Ground-state phase diagram of the lattice gas on the lattice of A15 chains

The infinite lattice of A15 chains has sites (0,2,−1), (2,−1,0), (2,1,0), (0,2,1), (−1,0,2), (1,0,2), repeated with periods (4,0,0), (0,4,0) and (0,0,4), with metric R² = x² + y² + z². Each site has an occupation n = 0 or 1, and H = Σ V nᵢnⱼ + Σ W nᵢnⱼnₖ − Σ μ nᵢ, counting each pair once, with couplings labelled by symmetry class. W acts on every image of the equilateral triangle (2,1,0), (0,2,1), (1,0,2) (4/3 per site).

class | R² | example | pairs per site
1 | 4 | (2,−1,0) to (2,1,0) | 1
2 | 6 | (2,1,0) to (0,2,1) | 4

Bound the ground-state energy per site, E₀, for all real V₁, V₂, W and μ.

With spatial averages θ = ⟨n⟩, P = ⟨nᵢnⱼ⟩ and T = ⟨nᵢnⱼnₖ⟩, the energy per site is E = −μθ + V₁P₁ + 4V₂P₂ + (4/3)WT. An inequality that holds in every state of a small cluster can be averaged over all the cluster's symmetry images. That makes it a linear constraint on these moments in any configuration, periodic or not. Below, a, b, c, … are the values on a cluster's sites, in order, and brackets give the classes of their pairs.

On the pair a (2,−1,0), b (2,1,0) [in class 1], L₁ = ⟨b(1−a)⟩ = θ − P₁ ≥ 0.
On the sites of L₁, L₂ = ⟨(1−a)(1−b)⟩ = 1 − 2θ + P₁ ≥ 0.
On the equilateral triangle a (2,1,0), b (0,2,1), c (1,0,2) [all pairs in class 2; abc in T], ⟨ab(1−c) + ac(1−b) + bc(1−a)⟩ = 3P₂ − 3T, so L₃ = P₂ − T ≥ 0.
On the sites of L₃, ⟨a(1−b)(1−c) + b(1−a)(1−c) + c(1−a)(1−b)⟩ = 3θ − 6P₂ + 3T, so L₄ = θ − 2P₂ + T ≥ 0.
On (2,−1,0), (2,1,0), (1,0,2) [ab in class 1; ac, bc in 2], the integer N = a+b−c has ⟨N⟩ = θ and ⟨N²⟩ = 3θ + 2P₁ − 4P₂, so N(N−1) ≥ 0 gives L₅ = θ + P₁ − 2P₂ ≥ 0.
On the sites of L₃, L₆ = ⟨(1−a)(1−b)(1−c)⟩ = 1 − 3θ + 3P₂ − T ≥ 0.
On the tetrahedron a (2,−1,0), b (2,1,0), c (1,0,2), d (3,0,2) [ab, cd in 1; ac, ad, bc, bd in 2], N = a+b+c+d has ⟨N⟩ = 4θ and ⟨N²⟩ = 4θ + 4P₁ + 8P₂, so (N−1)(N−2) ≥ 0 gives L₇ = 1 − 4θ + 2P₁ + 4P₂ ≥ 0.
On the sites of L₇, N = a+b+c+d has ⟨N⟩ = 4θ and ⟨N²⟩ = 4θ + 4P₁ + 8P₂, so (N−2)(N−3) ≥ 0 gives L₈ = 3 − 8θ + 2P₁ + 4P₂ ≥ 0.

These, with the obvious P₁ ≥ 0 and T ≥ 0, enclose a polytope with 11 vertices. As E is linear, its least value at a vertex bounds E₀ from below.

vertex | k with Lₖ = 0 | θ | P₁ | P₂ | T | E
I | 1, 2, 3, 4, 5, 6 | 1 | 1 | 1 | 1 | (3V₁ + 12V₂ + 4W − 3μ)/3
II | 1, 4, 6 | 2/3 | 2/3 | 1/3 | 0 | (2V₁ + 4V₂ − 2μ)/3
III | 1, 3, 6 | 1/3 | 1/3 | 0 | 0 | (V₁ − μ)/3
IV | 1, 3, 4, 5 | 0 | 0 | 0 | 0 | 0
V | 4, 6, 8 | 2/3 | 1/2 | 1/3 | 0 | (3V₁ + 8V₂ − 4μ)/6
VI | 6, 7, 8 | 1/2 | 1/6 | 1/6 | 0 | (V₁ + 4V₂ − 3μ)/6
VII | 3, 6, 7 | 1/3 | 1/6 | 0 | 0 | (V₁ − 2μ)/6
VIII | 2, 4, 6, 8 | 3/4 | 1/2 | 1/2 | 1/4 | (6V₁ + 24V₂ + 4W − 9μ)/12
IX | 2, 3, 5, 6, 7, 8 | 1/2 | 0 | 1/4 | 1/4 | (6V₂ + 2W − 3μ)/6
X | 2, 4, 5, 7, 8 | 1/2 | 0 | 1/4 | 0 | (2V₂ − μ)/2
XI | 3, 7 | 1/4 | 0 | 0 | 0 | −μ/4

Periodic structures realize these:
I: the full lattice.
II: vacancies only where x ≡ 1 mod 2 (6-site cell, space group P4₂/mmc).
III: particles only where z ≡ 1 mod 2 (6-site cell, space group P4₂/mmc).
IV: the empty lattice.
V: vacancies only where 2x + y + z ≡ 1, 3 mod 8 (12-site cell, space group P4₂/mnm).
VI: particles only at (3,0,−2), (0,2,−1), (2,−1,0), (0,2,1), (3,0,2), (2,1,4), with periods (4,0,0), (0,4,4), (0,4,−4) (12-site cell, space group P-42₁m).
VII: particles only where 2x + y + z ≡ 1, 3 mod 8 (12-site cell, space group P4₂/mnm).
VIII: vacancies only at (1,0,−2), (−2,−1,0), (2,5,0), (0,2,1), (3,0,2), (0,−2,3), with periods (4,4,4), (4,−4,4), (−4,4,4) (24-site cell, space group I-43d).
IX: particles only at (−1,0,−2), (3,0,−2), (0,−2,−1), (−2,−1,0), (2,1,0), (−2,3,0), (2,5,0), (0,2,1), (1,0,2), (5,0,2), (0,−2,3), (0,2,5), with periods (4,4,4), (4,−4,4), (−4,4,4) (24-site cell, space group Ia-3d).
X: particles only at (−1,0,−2), (3,0,−2), (0,−2,−1), (2,−1,0), (−2,1,0), (2,3,0), (0,2,1), (1,0,2), (5,0,2), (0,−2,3), (2,1,4), (0,2,5), with periods (4,4,4), (4,−4,4), (−4,4,4) (24-site cell, space group Ia-3d).
XI: particles only at (−1,0,−2), (2,−1,0), (0,2,1), (5,0,2), (0,−2,3), (2,1,4), with periods (4,4,4), (4,−4,4), (−4,4,4) (24-site cell, space group I-43d).

As all 11 are realized, the bound is always exact. A realized vertex is a ground state wherever no adjacent vertex (in brackets) is lower, for example:
IX: 2V₁ + 6V₂ + 2W ≥ μ (I), 3μ ≥ 6V₂ + 2W (IV), V₁ ≥ 2V₂ + 2W (VI), V₁ + μ ≥ 6V₂ + 2W (VII), 2V₁ + 4V₂ ≥ μ (VIII), W ≤ 0 (X), 3μ ≥ 12V₂ + 4W (XI).
X: 6V₁ + 18V₂ + 8W ≥ 3μ (I), μ ≥ 2V₂ (IV), 3V₁ + 2V₂ ≥ μ (V), V₁ ≥ 2V₂ (VI), 6V₁ + 12V₂ + 4W ≥ 3μ (VIII), W ≥ 0 (IX), μ ≥ 4V₂ (XI).
XI: μ ≥ 0 (IV), 2V₁ ≥ μ (VII), 12V₂ + 4W ≥ 3μ (IX), 4V₂ ≥ μ (X).

The last table starts from the box in which each moment has its own range, and admits the Lₖ by cluster size. It counts the region's vertices and those that a structure realizes. The searches whose results were kept took 0.05 s, with candidate clusters and inequalities already listed.

inequalities | vertices | realized | relative volume
none | 16 | 2 | 189
up to 2 sites | 12 | 2 | 47.3
up to 3 sites | 9 | 6 | 1.03
up to 4 sites | 11 | 11 | 1.00